Two protons and five neutrons in the 0f7/2 shell with J = 0 and J = 2 pairing: bounds on the lowest I = 5/2, T = 3/2 level

Two protons and five neutrons occupy one j = 7/2 orbit, a finite basis of 16 states, as in the simplest model of ⁴⁷Ti on a ⁴⁰Ca core. In MeV,
H = −n₀ − 0.25 n₂,
where n_J counts the pairs of angular momentum J = 0, …, 7 (isospin 1 for even J, 0 for odd). Bound E, the lowest of the eleven levels with total spin I = 5/2 and isospin T = 3/2.

Bounds are rounded outwards (lower ones down, upper ones up), and the certificate's collected terms down. Gaps and percentages come from the printed numbers.

⟨H⟩ depends only on the mean n_J ≥ 0, so minimizing it under any conditions that every state obeys bounds E from below. There are 7·6/2 = 21 pairs, so E ≥ 21·(−1) = −21. Written as a sum over pairs, T² fixes Y = n₀ + n₂ + n₄ + n₆ at T(T + 1)/2 + 3·7·5/8 = 15. Likewise I² fixes X = 2 n₁ + 6 n₂ + 12 n₃ + 20 n₄ + 30 n₅ + 42 n₆ + 56 n₇ at I(I + 1) + 7·5·j(j + 1) = 35/4 + 2205/4 = 560. These sum rules give −9.67, at n₀ = 29/3, n₆ = 16/3 and n₇ = 6.

The square of the rank-k multipole operator (k = 2, …, 7) can't be negative. Recoupled into pairs, it is G_k = 7 + 2 Σ R_k(J) n_J ≥ 0, with R_k(J) = −8(−1)^J{7/2 7/2 J; 7/2 7/2 k} (a 6j symbol). The isovector one (k ≥ 1) is G′_k = 21 + 2 (Σ_(J even) − 3 Σ_(J odd)) R_k(J) n_J ≥ 0. The SO(5) quasi-spin Casimir gives n₀ = [(7 − v)(15 − v)/4 + t(t + 1) − 15/4]/8 at seniority v and reduced isospin t. State counting allows (v, t) = (3, 3/2), (3, 1/2), (5, 3/2) and (5, 1/2), with n₀ = 3/2, 9/8, 5/8 and 1/4, so 1/4 ≤ n₀ ≤ 3/2.

Of these 15 inequalities the minimum violates seven. Each step imposes the violated one that raises the bound most. Only the closest runners-up are named, and bounds come from the unrounded minima.
1. Imposing n₀ ≤ 3/2 gives E ≥ −3.89, at n₀ = 3/2, n₂ = 343/36, n₆ = 143/36 and n₇ = 6. In its place, G₇ (which was −12) would give −5.82, G₃ (which was −15) would give −6.35 and G₅ (which was −13) would give −6.75.
2. G₇ = 7 − (12870 n₀ − 10010 n₁ + 6006 n₂ − 2730 n₃ + 910 n₄ − 210 n₅ + 30 n₆ − 2 n₇)/6435 is −4.91 there. Imposing G₇ ≥ 0 gives E ≥ −3.26, at n₀ = 3/2, n₁ ≈ 1.67, n₂ ≈ 7.03, n₆ ≈ 6.47 and n₇ ≈ 4.33. In its place, G′₁ (which was −23) would give −3.26.
3. G₃ = 7 − (462 n₀ + 286 n₁ + 22 n₂ − 186 n₃ − 202 n₄ + 6 n₅ + 238 n₆ − 98 n₇)/231 is −3.6 there. Imposing G₃ ≥ 0 gives E ≥ −3.07, at n₀ = 3/2, n₁ ≈ 1.373, n₂ ≈ 6.247, n₄ ≈ 1.998, n₆ ≈ 5.255 and n₇ ≈ 4.627.
4. G′₁ = 21 − (126 n₀ − 354 n₁ + 102 n₂ − 234 n₃ + 46 n₄ − 18 n₅ − 42 n₆ + 294 n₇)/63 is −3.9 there. Imposing G′₁ ≥ 0 gives E ≥ −3.02, at n₀ = 3/2, n₁ ≈ 1.00, n₂ ≈ 6.05, n₃ = 71/88, n₄ ≈ 1.61, n₆ ≈ 5.84 and n₇ ≈ 4.19.
Now all 15 hold. For a certificate, subtract the conditions with rounded multipliers, collect terms, and give all 21 pairs the lowest coefficient:
H ≥ H − 0.4374 (3/2 − n₀) − 0.1416 G₇ − 0.06882 G₃ − 0.01228 G′₁ − 0.09552 (Y − 15) − 0.004299 (X − 560)
≥ 1.4533 − 0.2128 n₀ − 0.2127 n₁ − 0.2128 n₂ − 0.2127 n₃ − 0.2127 n₄ − 0.1354 n₅ − 0.2127 n₆ − 0.2127 n₇
≥ 1.4533 − 21·0.2128 ≥ −3.02.
Leaving out one group at a time, the linear program falls to −3.58 without seniority, to −3.26 without the odd-rank G_k and to −3.07 without the G′_k, and can spare the even-rank G_k.

Trial states in this sector bound E from above. One of greatest G₂, with n_J ≈ 1.27, 0.83, 4.20, 1.24, 3.76, 0.73, 5.76, 3.20, gives E ≤ −2.32. The best I = 5/2, T = 3/2 vector in 117 determinants (50 ms), with n_J ≈ 1.49, 0.63, 4.00, 1.19, 3.57, 1.32, 5.94, 2.86, gives E ≤ −2.48. The best vector's excess of 0.54 MeV over −3.02 comes from the certificate's terms (multiplier times value in the unrounded state), led by 0.1416·1.29 for G₇ (34%), 0.06882·2.00 for G₃ (25%), 0.0774·1.32 for n₅ (19%) and 0.01228·7.94 for G′₁ (18%). The other 4% is rounding and smaller terms.

For O of the form a†a†a† (T1) or a†a†a (T2), the three-body terms of O†O + OO† ≥ 0 cancel, which leaves 37 matrix conditions on the n_J, of size ≤ 8. Step 4 violates 16, above all T2 at rank 1/2 and isospin 1/2. That one implies −92 n₀ − 40 n₁ − 2 n₂ + 59 n₃ + 134 n₄ + 27 n₅ − 77 n₆ + 45 n₇ ≥ 0, where step 4 has −188, and this cut alone gives −2.88. With all 37, a minimum (uncertified) has n_J ≈ 1.50, 0.78, 4.63, 1.24, 3.13, 0.41, 5.73, 3.57.
conditions | E ≥ | gap | time
sum rules | −9.67 | 566% | <1 ms
linear program | −3.02 | 43% | 2 ms
+ T1 | −2.92 | 35% | 30 ms
+ T2 | −2.66 | 14% | 70 ms
Gaps to the upper bound are shares of the 1.27 MeV of binding below −1.21, the mean energy of all T = 3/2 states. So −2.66 ≤ E ≤ −2.48 MeV, with the lower bound from the T2 row, whose own certificate isn't printed.

Nearby spins have these numbers of levels, two lower bounds and upper bound.
I | levels | linear program | + T1, T2 | E ≤
1/2 | 4 | −2.89 | −2.44 | −1.91
3/2 | 9 | −3.04 | −2.68 | −2.18
5/2 | 11 | −3.02 | −2.66 | −2.48
7/2 | 13 | −3.32 | −3.07 | −2.85
9/2 | 14 | −2.95 | −2.59 | −2.09
11/2 | 14 | −2.90 | −2.53 | −2.23
13/2 | 12 | −2.68 | −2.23 | −1.78
15/2 | 11 | −2.78 | −2.35 | −2.03
The lowest T = 3/2 level lies at or below −2.85. Run on all 14 possible spins, listed or not, the linear program leaves I ≤ 11/2 for it, the least bound among the rest being −2.78 at I = 15/2. Adding T1 and T2 proves that I = 7/2, the least bound among the rest being −2.68 at I = 3/2.